Bounds on ground-state correlations in the ionic Hubbard model on the square lattice at n = 3/2

Spin-½ electrons move on an infinite two-dimensional lattice with sites A and B in each cell. Each cell's bonds, with the far end's cell offset in brackets, are A–B, B–A(1,0), B–A(0,1), B–A(1,1). Each site has four bonds.

  H = −Σ_bonds t T_ij + Σ_sites [U d_i + ε n_i],

with T_ij = Σ_σ (c†_iσ c_jσ + h.c.), n_i = n_i↑ + n_i↓ and d_i = n_i↑ n_i↓. Here t = 1 and U = 4; ε = 0.5 on A; ε = −0.5 on B. There are n = 3/2 electrons per site, or 3 per cell, and e is the ground-state energy per site. What can be proved about ⟨n(B00)⟩ and ⟨d(B00)⟩ and about other local means, in any ground state averaged over the translations and point symmetries of H? Sites are named by position, so B10 is site B of cell (1,0).

Bounds and proved ranges are rounded outwards (lower ends down, upper ends up), and a tiny safety margin can shift even round values. Percentages and ratios come from the printed numbers.

Averaging also over spin rotations changes none of the means bounded here. The state's expectation values (moments) have the given density, and obey four more kinds of constraint. Minimizing and maximizing a mean over all symmetric moments that do so is a semidefinite program, whose dual certifies the range.

Positivity: ⟨O†O⟩ ≥ 0 for every O on one bond, and for all linear combinations of the following. Operators are taken from windows: those of radius 0 to 3, counted in bonds, around the site B00 hold 1, 5, 13 and 25 sites. The largest supplies c_i; b_i. That of radius 1 supplies S_i; {n_i, n_i²}; c_i c_i; c†_i c_j; c_i c_j; ñ_i c_j; S_i c_j; c†_i c_j c_j; S_i S_j; c†_i c_j c_k; S_i c_l. Here a pair i, j is a bond; a triple i, j, k is any three connected sites; l is two bonds from i; ñ_i = n_i − 1; b_iσ = (2n_i,−σ − 1)c_iσ; S is the spin. Adjoints and all spin components are included. Positivity is also imposed for all O on the sites B00 A01 B01 A11. These involve 827 moments and give e ≥ 0.747.

Energy: a ground state lies below every trial state. Uncorrelated sites, filled at random so as to minimize just the on-site terms, have energy 1.75. A Hartree–Fock state with no appreciable local spins and about equal densities on equivalent sites gives e ≤ 0.920. Separate strips holding 7/8 of the bonds, in matrix-product states of bond dimension 120, give e ≤ 0.936. So the moments' energy is held below 0.920.

Stationarity: ⟨[H, O]⟩ = 0 for every number-conserving O. A search among O of low degree gave 21 independent equations with no new moments, raising the bound to 0.748. Examples follow. We write P_ij = c†_i↑ c†_i↓ c_j↓ c_j↑ + h.c., X_ij = Σ_σ (c†_iσ c_jσ + h.c.) n_i,−σ, Y_ij = Σ_σ (c†_iσ c_jσ + h.c.)(n_i,−σ − n_j,−σ)², S_ij = ½ c†_i σ c_j + h.c. (σ being the Pauli matrices) and R_kij = c†_k↑ c†_k↓ (c_i↓ c_j↑ + c_j↓ c_i↑) + h.c.
O = Σ_σ c†_iσ c_jσ − h.c., with i = B11, j = A11, gives after merging equivalent terms
  −2⟨n(A11)⟩ + 2⟨n(B11)⟩ − ⟨T(A11,B11)⟩ − 4⟨X(A11,B11)⟩ + 4⟨X(B11,A11)⟩ − 2⟨T(A11,A12)⟩ − ⟨T(A11,A22)⟩ + 2⟨T(B01,B11)⟩ + ⟨T(B00,B11)⟩ = 0.
Without stationarity, the moments found at the lowest and highest ⟨n(B00)⟩ make it −1.81 and 1.59.
O = Σ_σ n_i,−σ c†_iσ c_jσ − h.c., with i = A11, j = B11, gives after merging equivalent terms
  4⟨d(A11)⟩ − ⟨n(A11) n(B11)⟩ + 4⟨S(A11)·S(B11)⟩ + 2⟨P(A11,B11)⟩ + 3⟨X(A11,B11)⟩ − 2⟨X(B11,A11)⟩ + 2⟨Y(A11,B11)⟩ + 2⟨X(A11,A12)⟩ + ⟨X(A11,A22)⟩ − ⟨n(A11) T(B01,B11)⟩ + 4⟨S(A11)·S(B01,B11)⟩ + 2⟨R(A11,B01,B11)⟩ − 0.5⟨n(A11) T(B00,B11)⟩ + 2⟨S(A11)·S(B00,B11)⟩ + ⟨R(A11,B00,B11)⟩ = 0.
Without stationarity, the moments found at the lowest and highest ⟨n(B00)⟩ make it 1.56 and −1.24.
O = Σ_σ n_i,−σ c†_iσ c_jσ − h.c., with i = B11, j = A11, gives after merging equivalent terms
  4⟨d(B11)⟩ − ⟨n(A11) n(B11)⟩ + 4⟨S(A11)·S(B11)⟩ + 2⟨P(A11,B11)⟩ − 2⟨X(A11,B11)⟩ + ⟨X(B11,A11)⟩ + 2⟨Y(A11,B11)⟩ + 2⟨X(B01,B11)⟩ + ⟨X(B00,B11)⟩ − ⟨n(B11) T(A11,A12)⟩ + 4⟨S(B11)·S(A11,A12)⟩ + 2⟨R(B11,A11,A12)⟩ − 0.5⟨n(B11) T(A11,A22)⟩ + 2⟨S(B11)·S(A11,A22)⟩ + ⟨R(B11,A11,A22)⟩ = 0.
Without stationarity, the moments found at the lowest and highest ⟨n(B00)⟩ make it −1.50 and 1.47.

Stability: the state is a ground state of H − μN for some chemical potential μ, so ⟨O†[H − μN, O]⟩ ≥ 0. This is imposed for linear combinations of one-site operators from the window of radius 1. Since μ is unknown, they have to conserve N. For Hermitian O it is the sum rule ⟨[O, [H, O]]⟩ ≥ 0:
  O = d(B00) gives 4⟨X(B00,A00)⟩ ≥ 0;
  O = n(B00) gives 4⟨T(A00,B00)⟩ ≥ 0.

The table has the proved ranges as constraints are added, and then as some are weakened again.
constraints | ⟨n(B00)⟩ | ⟨d(B00)⟩ | seconds
single bonds and energy | 1.114 to 1.953 | 0.114 to 0.953 | <0.1
positivity and energy | 1.341 to 1.810 | 0.362 to 0.816 | 11
+ stationarity | 1.459 to 1.724 | 0.474 to 0.739 | 10
+ stability | 1.459 to 1.724 | 0.474 to 0.739 | 11
no energy ceiling | 0.999 to 1.981 | 0.140 to 0.984 | 12
no energy ceiling and no stability | 0.999 to 1.987 | 0.137 to 0.989 | 11
For ⟨n(B00)⟩, stationarity narrows the range by 43%. With no ceiling it is 3.7 times as wide. For ⟨d(B00)⟩, stationarity narrows the range by 42%. With no ceiling it is 3.2 times as wide.

With all constraints, the proved ranges are these, beside uncertified values.
mean | bonds apart | proved range | best trial state
⟨n(B00)⟩ | 0 | 1.459 to 1.724 | 1.573
⟨n(A00)⟩ | 0 | 1.276 to 1.541 | 1.427
⟨d(B00)⟩ | 0 | 0.474 to 0.739 | 0.618
⟨d(A00)⟩ | 0 | 0.281 to 0.596 | 0.509
⟨T(A00,B00)⟩ | 1 | 0.496 to 0.672 | 0.650
⟨T(A00,A01)⟩ | 2 | −0.545 to 0.057 | −0.431
⟨T(A00,A11)⟩ | 2 | −0.585 to 0.334 | −0.083
⟨S(A00)·S(B00)⟩ | 1 | −0.110 to 0.032 | −0.040
⟨S(A00)·S(A11)⟩ | 2 | −0.397 to 0.142 | −0.001
⟨S(A00)·S(A01)⟩ | 2 | −0.264 to 0.114 | −0.017
⟨n(A00) n(B00)⟩ | 1 | 2.101 to 2.317 | 2.192
⟨n(A00) n(A01)⟩ | 2 | 1.559 to 2.492 | 2.014
⟨n(A00) n(A11)⟩ | 2 | 1.488 to 2.552 | 2.037
⟨P(A00,B00)⟩ | 1 | −0.035 to 0.088 | 0.053

The sign of the spin correlation is left open for ⟨S(A00)·S(B00)⟩, ⟨S(A00)·S(A11)⟩ and ⟨S(A00)·S(A01)⟩. The energy itself is known to 21% of the 0.830 gained over the uncorrelated sites: 0.748 ≤ e ≤ 0.920.